Kerr modes with frequency doubling on an infinite decorated chain of three sites per cell

The a are boson annihilation operators, with no limit on the numbers n = a†a. H is the sum of h over all shifts of the site numbers by multiples of 3. Enclose the ground-state energy per cell, e₀, for
  (a) h = −4a₁†a₁ + a₂†a₂ − 4a₃†a₃ + 2a₁†²a₁² + a₂†²a₂² + 2a₃†²a₃² − (4a₁² + 6a₂² + 4a₃² + a₂†²a₁ + 2a₃†²a₁ + a₆†²a₂ + a₆†²a₃ + h.c.)
  (b) h = −2a₁†a₁ + 4a₂†a₂ − 2a₃†a₃ + a₁†²a₁² + a₂†²a₂² + 3a₃†²a₃² − (2a₁² + 2a₂² + 12a₃² + a₂†²a₁ + 2a₃†²a₁ + 4a₆†²a₂ + 2a₆†²a₃ + h.c.)
  (c) h = a₁†a₁ + 4a₂†a₂ + 2a₃†a₃ + 2a₁†²a₁² + a₂†²a₂² + 2a₃†²a₃² − (4a₁² + 2a₂² + 8a₃² + 4a₂†²a₁ + 2a₃†²a₁ + 2a₆†²a₂ + 2a₆†²a₃ + h.c.)
  (d) h = 2a₁†a₁ − 8a₂†a₂ + 4a₃†a₃ + 2a₁†²a₁² + 2a₂†²a₂² + 3a₃†²a₃² − (8a₁² + 12a₂² + 8a₃² + 3a₂†²a₁ + a₃†²a₁ + 3a₆†²a₂ + 6a₆†²a₃ + h.c.)

(a) With |A|² = A†A, put each term that changes the n's into a square:
  (1/4)|4a₁ − a₂²|² = 4a₁†a₁ + (1/4)a₂†²a₂² − (a₂†²a₁ + h.c.)
  (1/2)|4a₁ − a₃²|² = 8a₁†a₁ + (1/2)a₃†²a₃² − (2a₃†²a₁ + h.c.)
  (1/3)|3a₂ − a₆²|² = 3a₂†a₂ + (1/3)a₆†²a₆² − (a₆†²a₂ + h.c.)
  (1/3)|3a₃ − a₆²|² = 3a₃†a₃ + (1/3)a₆†²a₆² − (a₆†²a₃ + h.c.)
  (2/3)|−6 + a₁²|² = 24 + (2/3)a₁†²a₁² − (4a₁² + h.c.)
  (2/3)|−9 + a₂²|² = 54 + (2/3)a₂†²a₂² − (6a₂² + h.c.)
  (4/9)|−9 + a₃²|² = 36 + (4/9)a₃†²a₃² − (4a₃² + h.c.)
Since a†²a² = n(n − 1), what is left, up to shifts, is −114 and a function of each whole number n:
  (4/3)n₁(n₁ − 1) − 16n₁ ≥ −56, at n₁ = 6
  (1/12)n₂(n₂ − 1) − 2n₂ ≥ −13, at n₂ = 12
  (7/18)n₃(n₃ − 1) − 7n₃ ≥ −35, at n₃ = 9
The squares are nonnegative, so adding all this gives e₀ ≥ −218.

For an upper bound, take coherent states with α = (2.5, 3, 3) in every cell, which replace each a and a† by its α. Then ⟨h⟩ = −4·6.25 + 9 − 4·9 + 2·39.0625 + 81 + 2·81 − 8·6.25 − 12·9 − 8·9 − 2·22.5 − 4·22.5 − 2·27 − 2·27 = −203.875.

Hence −218 ≤ e₀ ≤ −203.875, a gap of 6.9% of the trial energy's depth below the vacuum (at 0).

(b) Take
  (1/4)|4a₁ − a₂²|² = 4a₁†a₁ + (1/4)a₂†²a₂² − (a₂†²a₁ + h.c.)
  (1/3)|6a₁ − a₃²|² = 12a₁†a₁ + (1/3)a₃†²a₃² − (2a₃†²a₁ + h.c.)
  |4a₂ − a₆²|² = 16a₂†a₂ + a₆†²a₆² − (4a₆†²a₂ + h.c.)
  (1/3)|6a₃ − a₆²|² = 12a₃†a₃ + (1/3)a₆†²a₆² − (2a₆†²a₃ + h.c.)
  (2/11)|−11 + a₁²|² = 22 + (2/11)a₁†²a₁² − (2a₁² + h.c.)
  (1/5)|−10 + a₂²|² = 20 + (1/5)a₂†²a₂² − (2a₂² + h.c.)
  |−12 + a₃²|² = 144 + a₃†²a₃² − (12a₃² + h.c.)
What is left, up to shifts, is −186 and
  (9/11)n₁(n₁ − 1) − 18n₁ ≥ −108, at n₁ = 11
  (11/20)n₂(n₂ − 1) − 12n₂ ≥ −143/2, at n₂ = 11
  (1/3)n₃(n₃ − 1) − 14n₃ ≥ −154, at n₃ = 21
So e₀ ≥ −1039/2 = −519.5.

For an upper bound, take coherent states with α = (3, 3.5, 4) in every cell. Then ⟨h⟩ = −2·9 + 4·12.25 − 2·16 + 81 + 150.0625 + 3·256 − 4·9 − 4·12.25 − 24·16 − 2·36.75 − 4·48 − 8·56 − 4·64 = −440.4375.

Hence −519.5 ≤ e₀ ≤ −440.4375, a gap of 18% of the trial energy's depth below the vacuum (at 0).

(c) Take
  (2/3)|6a₁ − a₂²|² = 24a₁†a₁ + (2/3)a₂†²a₂² − (4a₂†²a₁ + h.c.)
  (1/3)|6a₁ − a₃²|² = 12a₁†a₁ + (1/3)a₃†²a₃² − (2a₃†²a₁ + h.c.)
  (1/3)|6a₂ − a₆²|² = 12a₂†a₂ + (1/3)a₆†²a₆² − (2a₆†²a₂ + h.c.)
  (1/2)|4a₃ − a₆²|² = 8a₃†a₃ + (1/2)a₆†²a₆² − (2a₆†²a₃ + h.c.)
  (2/5)|−10 + a₁²|² = 40 + (2/5)a₁†²a₁² − (4a₁² + h.c.)
  (1/6)|−12 + a₂²|² = 24 + (1/6)a₂†²a₂² − (2a₂² + h.c.)
  (2/3)|−12 + a₃²|² = 96 + (2/3)a₃†²a₃² − (8a₃² + h.c.)
What is left, up to shifts, is −160 and
  (8/5)n₁(n₁ − 1) − 35n₁ ≥ −209, at n₁ = 11
  (1/6)n₂(n₂ − 1) − 8n₂ ≥ −100, at n₂ = 24
  (1/6)n₃(n₃ − 1) − 6n₃ ≥ −57, at n₃ = 18
So e₀ ≥ −526.

For an upper bound, take coherent states with α = (3, 4, 4) in every cell. Then ⟨h⟩ = 9 + 4·16 + 2·16 + 2·81 + 256 + 2·256 − 8·9 − 4·16 − 16·16 − 8·48 − 4·48 − 4·64 − 4·64 = −445.

Hence −526 ≤ e₀ ≤ −445, a gap of 18% of the trial energy's depth below the vacuum (at 0).

(d) Take
  (1/2)|6a₁ − a₂²|² = 18a₁†a₁ + (1/2)a₂†²a₂² − (3a₂†²a₁ + h.c.)
  (1/6)|6a₁ − a₃²|² = 6a₁†a₁ + (1/6)a₃†²a₃² − (a₃†²a₁ + h.c.)
  (1/2)|6a₂ − a₆²|² = 18a₂†a₂ + (1/2)a₆†²a₆² − (3a₆†²a₂ + h.c.)
  |6a₃ − a₆²|² = 36a₃†a₃ + a₆†²a₆² − (6a₆†²a₃ + h.c.)
  (8/9)|−9 + a₁²|² = 72 + (8/9)a₁†²a₁² − (8a₁² + h.c.)
  |−12 + a₂²|² = 144 + a₂†²a₂² − (12a₂² + h.c.)
  (2/3)|−12 + a₃²|² = 96 + (2/3)a₃†²a₃² − (8a₃² + h.c.)
What is left, up to shifts, is −312 and
  (10/9)n₁(n₁ − 1) − 22n₁ ≥ −120, at n₁ = 10
  (1/2)n₂(n₂ − 1) − 26n₂ ≥ −351, at n₂ = 26
  (2/3)n₃(n₃ − 1) − 32n₃ ≥ −400, at n₃ = 24
So e₀ ≥ −1183.

For an upper bound, take coherent states with α = (3, 4, 4.5) in every cell. Then ⟨h⟩ = 2·9 − 8·16 + 4·20.25 + 2·81 + 2·256 + 3·410.0625 − 16·9 − 24·16 − 16·20.25 − 6·48 − 2·60.75 − 6·81 − 12·91.125 = −965.8125.

Hence −1183 ≤ e₀ ≤ −965.8125, a gap of 22% of the trial energy's depth below the vacuum (at 0).